Lowest level of a T-shaped junction of two quantum wells with 350 meV barriers

In this cross-section the outer rectangles reach to infinity. The inner column is 5 nm wide, and the inner row is 8 nm high.

 1   2   3
[4] [5] [6]
 7  [8]  9

Brackets mark the well material, with V = 0 and effective mass m = 0.067. Elsewhere V = 350 meV and m = 0.1. Bound the lowest level E of −∇·c∇ + V in the plane, where c = (38.1/m) meV·nm², and its binding energy below the continuum of the quantum wells. Then bound the probabilities of some well-occupied rectangles.

Bounds, including those on the binding energy and probabilities, are rounded outwards (lower ones down, upper ones up). Gaps, binding energies and the probabilities' ranges come from the printed bounds.

In meV and nm, c = 568.7 in the well and 381.0 outside. Motion along any one column or row costs at least that line's one-dimensional lowest level ε.

line | well widths | ε ≥
column 1, 4, 7 | 8 nm | 45.3
column 2, 5, 8 | unbounded | 0
column 3, 6, 9 | 8 nm | 45.3
row 1, 2, 3 | no well | 350
row 4, 5, 6 | unbounded | 0
row 7, 8, 9 | 5 nm | 84.8

The outermost lines put the continuum's edge between 45.3919 and 45.3920. With ε as the potential along the other axis, and the smaller c throughout, the adiabatic bound is E ≥ 27.6 by columns and 29.3 by rows. Hard walls around an 8 nm strip give E ≤ 568.7×π²/64 ≤ 87.8, too high to show binding.

Hersch's method gives each shared border its own number p, and adds p∫ψ² over that border to the energy on one side and −p∫ψ² on the other, which changes nothing in total. Each rectangle then separates into intervals with these Robin coefficients at their ends (c∂ψ/∂n + pψ = 0), and E is at least the lowest rectangle's level. The table gives each interval's two coefficients and its ground state, with rounded constants and coordinates measured within the rectangle, and adds up the exact levels, each rounded down.

rectangle | x ends: ground state | y ends: ground state | level ≥
1 | (open, −15): exp(0.0394x) | (−340, open): exp(−0.892y) | 350 − 0.6 − 303.5 = 45.9
2 | (15, 15): cos(0.123x − 0.31) | (−345, open): exp(−0.906y) | 350 + 5.8 − 312.5 = 43.3
3 | (−15, open): exp(−0.0394x) | (−340, open): exp(−0.892y) | 350 − 0.6 − 303.5 = 45.9
4 | (open, −35): exp(0.0615x) | (290, 340): sin(0.276(8−y) + 0.43) | −2.2 + 43.4 = 41.2
5 | (35, 35): cos(0.153x − 0.38) | (90, 345): sin(0.227(8−y) + 0.36) | 13.3 + 29.4 = 42.7
6 | (−35, open): exp(−0.0615x) | (290, 340): sin(0.276(8−y) + 0.43) | −2.2 + 43.4 = 41.2
7 | (open, −180): exp(0.472x) | (open, −290): exp(0.761y) | 350 − 85.1 − 220.8 = 44.1
8 | (180, 180): cos(0.315x − 0.79) | (open, −90): exp(0.158y) | 56.4 − 14.3 = 42.1
9 | (−180, open): exp(−0.472x) | (open, −290): exp(0.761y) | 350 − 85.1 − 220.8 = 44.1

Hence E ≥ 41.2, set by rectangles 4 and 6. Subdividing tightens this. Each row below uses the optimal p on its grid for the lower bound, and Rayleigh–Ritz with piecewise biquadratic functions for the upper one. Those end in exponential tails.

parts per inner side | per open side | numbers p | lower | upper | gap/binding | time
1 | 1 | 12 | 41.80 | 49.01 | 415% | 7 ms
2 | 2 | 60 | 43.37 | 44.00 | 36% | 20 ms
4 | 4 | 264 | 43.56 | 43.69 | 7.5% | 40 ms
8 | 8 | 1104 | 43.630 | 43.657 | 1.6% | 0.2 s
16 | 17 | 4900 | 43.6480 | 43.6545 | 0.37% | 1.1 s

It binds by 1.7374 to 1.7440 meV (the table divides by the first), where the adiabatic bound allows 16.1 and the certificate 4.2.

Add a potential ±v where the ground state has probability P. As a trial state it gives E(±v) ≤ E ± vP, so with E ≤ 43.6545, Hersch's lower bounds on E(+v) and E(−v) confine P.

place | v | E(+v) ≥ | E(−v) ≥ | proved range of P | best trial state
4 | 0.5 | 43.8011 | 43.4431 | 29.3% to 42.3% | 35.8%
5 | 2 | 44.0375 | 43.1803 | 19.1% to 23.8% | 21.4%
8 | 5 | 43.7981 | 43.4390 | 2.8% to 4.4% | 3.5%
the barrier | 5 | 43.8029 | 43.4549 | 2.9% to 4.0% | 3.5%